A lower bound worked in full for singlet Se₂, (4e, 4o)

The bond length is set to 2.17 Å. H is the Coulomb Hamiltonian of 4 electrons in the 4 natural orbitals of a ¹B₁g CASSCF/def2-SVP solution, with 32 inner orbitals (8 ag, 1 b₁g, 3 b₂g, 3 b₃g, 1 au, 8 b₁u, 4 b₂u, 4 b₃u) kept full.

Orbitals (D2h labels; main atomic weights):
1 (ag): σ; Se 4p 96%
2 (b₂g), 3 (b₃g): π*; Se 4p 100%
4 (b₁u): σ*; Se 4p 83%, Se 4s 12%

With E_pq = Σ_σ a†_pσ a_qσ, and leaving out the constant energy of the nuclei and inner orbitals, H = Σ h_pq E_pq + ½ Σ (pq|rs)(E_pq E_rs − δ_qr E_ps). The integrals below, rounded to whole millihartrees (mEh), define this finite model, whose lower bounds say nothing about the continuum. Those not related to them by permutation symmetry are zero.
h₁₁ = −1477, h₂₂ = −1232, h₃₃ = −1232, h₄₄ = −1084
(11|11) = 380, (22|22) = 319, (33|33) = 319, (44|44) = 391, (11|22) = 311, (11|33) = 311, (11|44) = 378, (22|33) = 291, (22|44) = 320, (33|44) = 320
(12|12) = 14, (13|13) = 14, (14|14) = 95, (23|23) = 14, (24|24) = 17, (34|34) = 17

Enclose its lowest singlet energy E by a trial state and a certificate short enough to check.

Energy bounds are rounded outwards (lower ones down, upper ones up), and floors on eigenvalues and the certificate's constant are rounded down. Gaps come from the printed energies.

The determinant Φ with occupations |2200⟩ has E₀ = 2h₁₁ + 2h₂₂ + (11|11) + (22|22) + 4(11|22) − 2(12|12) = −3503. These orthogonal functions have its spin:
E₃₂²Φ/2, with coupling to Φ (23|23) = 14, lies −2h₂₂ + 2h₃₃ − (22|22) + (33|33) − 4(11|22) + 4(11|33) + 2(12|12) − 2(13|13) = 0 above it
E₄₁²Φ/2, with coupling to Φ (14|14) = 95, lies −2h₁₁ + 2h₄₄ − (11|11) + (44|44) − 4(11|22) + 4(22|44) + 2(12|12) − 2(24|24) = 827 above it
E₃₁²E₄₂²Φ/4, with coupling to Φ 0
On Φ and these, H − E₀ has the lower triangle [0; 14, 0; 95, 0, 827; 0, 95, 14, 827]. The coefficients 1, −1, −0.11, 0.11 give E ≤ −3503 − 50.1254/2.0242 ≤ −3527.76. Full CI, which is numerically exact, gives E ≤ −3527.772, so the correlation energy E₀ − E is 24.772 mEh.

On 4 electrons, H is a sum over pairs of K = (h + h′)/3 + v, where h and h′ act on the pair's two electrons and v is their repulsion. A singlet has on average 3 singlet and 3 triplet pairs. Each costs at least K's lowest eigenvalue for its spin (the D condition). The normalized pair 11 has 2×(−1477)/3 + 380 = −604.7, and 12 has (−1477 − 1232)/3 + 311 ± 14. Here are K's blocks, as rounded lower triangles, each with a floor on its eigenvalues that was proved by exact elimination.
Singlet 11, 22, 33, 44: [−604.7; 14.0, −502.3; 14.0, 14.0, −502.3; 95.0, 17.0, 17.0, −331.7] ≥ −635.5
Singlet 12: −578.0
Singlet 13: −578.0
Singlet 14: at least −380.7
Singlet 23: at least −516.4
Singlet 24: −435.0
Singlet 34: −435.0
Triplet 12: −606.0
Triplet 13: −606.0
Triplet 14: at least −570.7
Triplet 23: at least −544.4
Triplet 24: −469.0
Triplet 34: −469.0
So E ≥ −3×635.5 − 3×606.0 = −3724.5, a gap of 794% of the correlation energy.

Holes give the Q condition. The full shell has the Fock elements F₁₁ = −1477 + 380 + 2×311 − 14 + 2×311 − 14 + 2×378 − 95 = 780, F₂₂ = −1232 + 319 + 2×311 − 14 + 2×291 − 14 + 2×320 − 17 = 886, F₃₃ = −1232 + 319 + 2×311 − 14 + 2×291 − 14 + 2×320 − 17 = 886 and F₄₄ = −1084 + 391 + 2×378 − 95 + 2×320 − 17 + 2×320 − 17 = 1214, and the energy tr(h + F) = −1259. Its 4 holes have −F for h and the same repulsion, and form 3 singlet and 3 triplet pairs.
Singlet 11, 22, 33, 44: [−140.0; 14.0, −271.7; 14.0, 14.0, −271.7; 95.0, 17.0, 17.0, −418.3] ≥ −449.3
Singlet 12: at least −230.4
Singlet 13: at least −230.4
Singlet 14: at least −191.7
Singlet 23: at least −285.7
Singlet 24: −363.0
Singlet 34: −363.0
Triplet 12: at least −258.4
Triplet 13: at least −258.4
Triplet 14: at least −381.7
Triplet 23: at least −313.7
Triplet 24: −397.0
Triplet 34: −397.0
So E ≥ −1259 − 3×449.3 − 3×397.0 = −3797.9, a gap of 1090%.

Subtracting squares first does better. Let γ_pq = ⟨E_pq⟩ and Γ_pq,rs = Σ_στ ⟨a†_pσ a†_qτ a_sτ a_rσ⟩ = Γ_qp,sr = Γ_rs,pq in a real state, so that ⟨H⟩ = Σ h_pq γ_pq + ½ Σ (pr|qs) Γ_pq,rs. ‖B‖² is ⟨B†B⟩ summed over any spin components, P†_pq = a†_p↑a†_q↓ + a†_q↑a†_p↓ (one term if p = q), and σ_pq = a†_p σ a_q with Pauli's matrices.
s₁ = ‖σ₁₁‖² = 3γ₁₁ − 3Γ₁₁,₁₁
s₂ = ‖P†₁₁ + 0.11P†₄₄ + 0.04P†₂₂ + 0.04P†₃₃‖² = 1.0153 − γ₁₁ − 0.0016γ₂₂ − 0.0016γ₃₃ − 0.0121γ₄₄ + 0.5Γ₁₁,₁₁ + 0.0008Γ₂₂,₂₂ + 0.0008Γ₃₃,₃₃ + 0.00605Γ₄₄,₄₄ + 0.04Γ₁₁,₂₂ + 0.04Γ₁₁,₃₃ + 0.11Γ₁₁,₄₄ + 0.0016Γ₂₂,₃₃ + 0.0044Γ₂₂,₄₄ + 0.0044Γ₃₃,₄₄
s₃ = ‖σ₁₄ − 0.11σ₄₁‖² = 0.0363γ₁₁ + 3γ₄₄ − 2.0242Γ₁₄,₁₄ − 1.0121Γ₁₄,₄₁ + 0.66Γ₁₁,₄₄

In ⟨H⟩ − 52.2s₁ − 345s₂ − 76.4s₃, these coefficients change:
constant: −1.0153×345 ≥ −350.28
γ₁₁: −1477 − 3×52.2 + 345 − 0.0363×76.4 ≈ −1291.37
γ₂₂: −1232 + 0.0016×345 ≈ −1231.45
γ₃₃: −1232 + 0.0016×345 ≈ −1231.45
γ₄₄: −1084 + 0.0121×345 − 3×76.4 ≈ −1309.03
Γ₁₁,₁₁: 190 + 3×52.2 − 0.5×345 = 174.1
Γ₁₄,₁₄: 378 + 2.0242×76.4 ≈ 532.65
Γ₁₄,₄₁: 95 + 1.0121×76.4 ≈ 172.32
Γ₂₂,₂₂: 159.5 − 0.0008×345 ≈ 159.22
Γ₃₃,₃₃: 159.5 − 0.0008×345 ≈ 159.22
Γ₄₄,₄₄: 195.5 − 0.00605×345 ≈ 193.41
Γ₁₁,₂₂: 14 − 0.04×345 = 0.2
Γ₁₁,₃₃: 14 − 0.04×345 = 0.2
Γ₁₁,₄₄: 95 − 0.11×345 − 0.66×76.4 ≈ 6.63
Γ₂₂,₃₃: 14 − 0.0016×345 ≈ 13.45
Γ₂₂,₄₄: 17 − 0.0044×345 ≈ 15.48
Γ₃₃,₄₄: 17 − 0.0044×345 ≈ 15.48
Sharing each, unrounded, among its equal moments gives new integrals, and a new K.
Singlet 11, 22, 33, 44: [−512.72; 0.20, −502.52; 0.20, 13.45, −502.52; 6.63, 15.48, 15.48, −485.86] ≥ −516.03
Singlet 12: at least −515.95
Singlet 13: at least −515.95
Singlet 14: at least −161.83
Singlet 23: at least −515.97
Singlet 24: at least −509.83
Singlet 34: at least −509.83
Triplet 12: at least −543.95
Triplet 13: at least −543.95
Triplet 14: at least −506.48
Triplet 23: at least −543.97
Triplet 24: at least −543.83
Triplet 34: at least −543.83
So E ≥ −350.28 − 3×516.03 − 3×543.97 = −3530.28, a gap of 10%, and with the short trial state −3530.28 ≤ E ≤ −3527.76.

What each square buys, with the weights optimized afresh each time:
square | E ≥ with those up to it | E ≥ with all but it
s₁ | −3627.3 | −3657.8
s₂ | −3540.5 | −3610.6
s₃ | −3530.1 | −3540.5

A semidefinite program over all squares of aa, a†a† and a†a (DQG) certifies −3527.773 (exact but for rounding).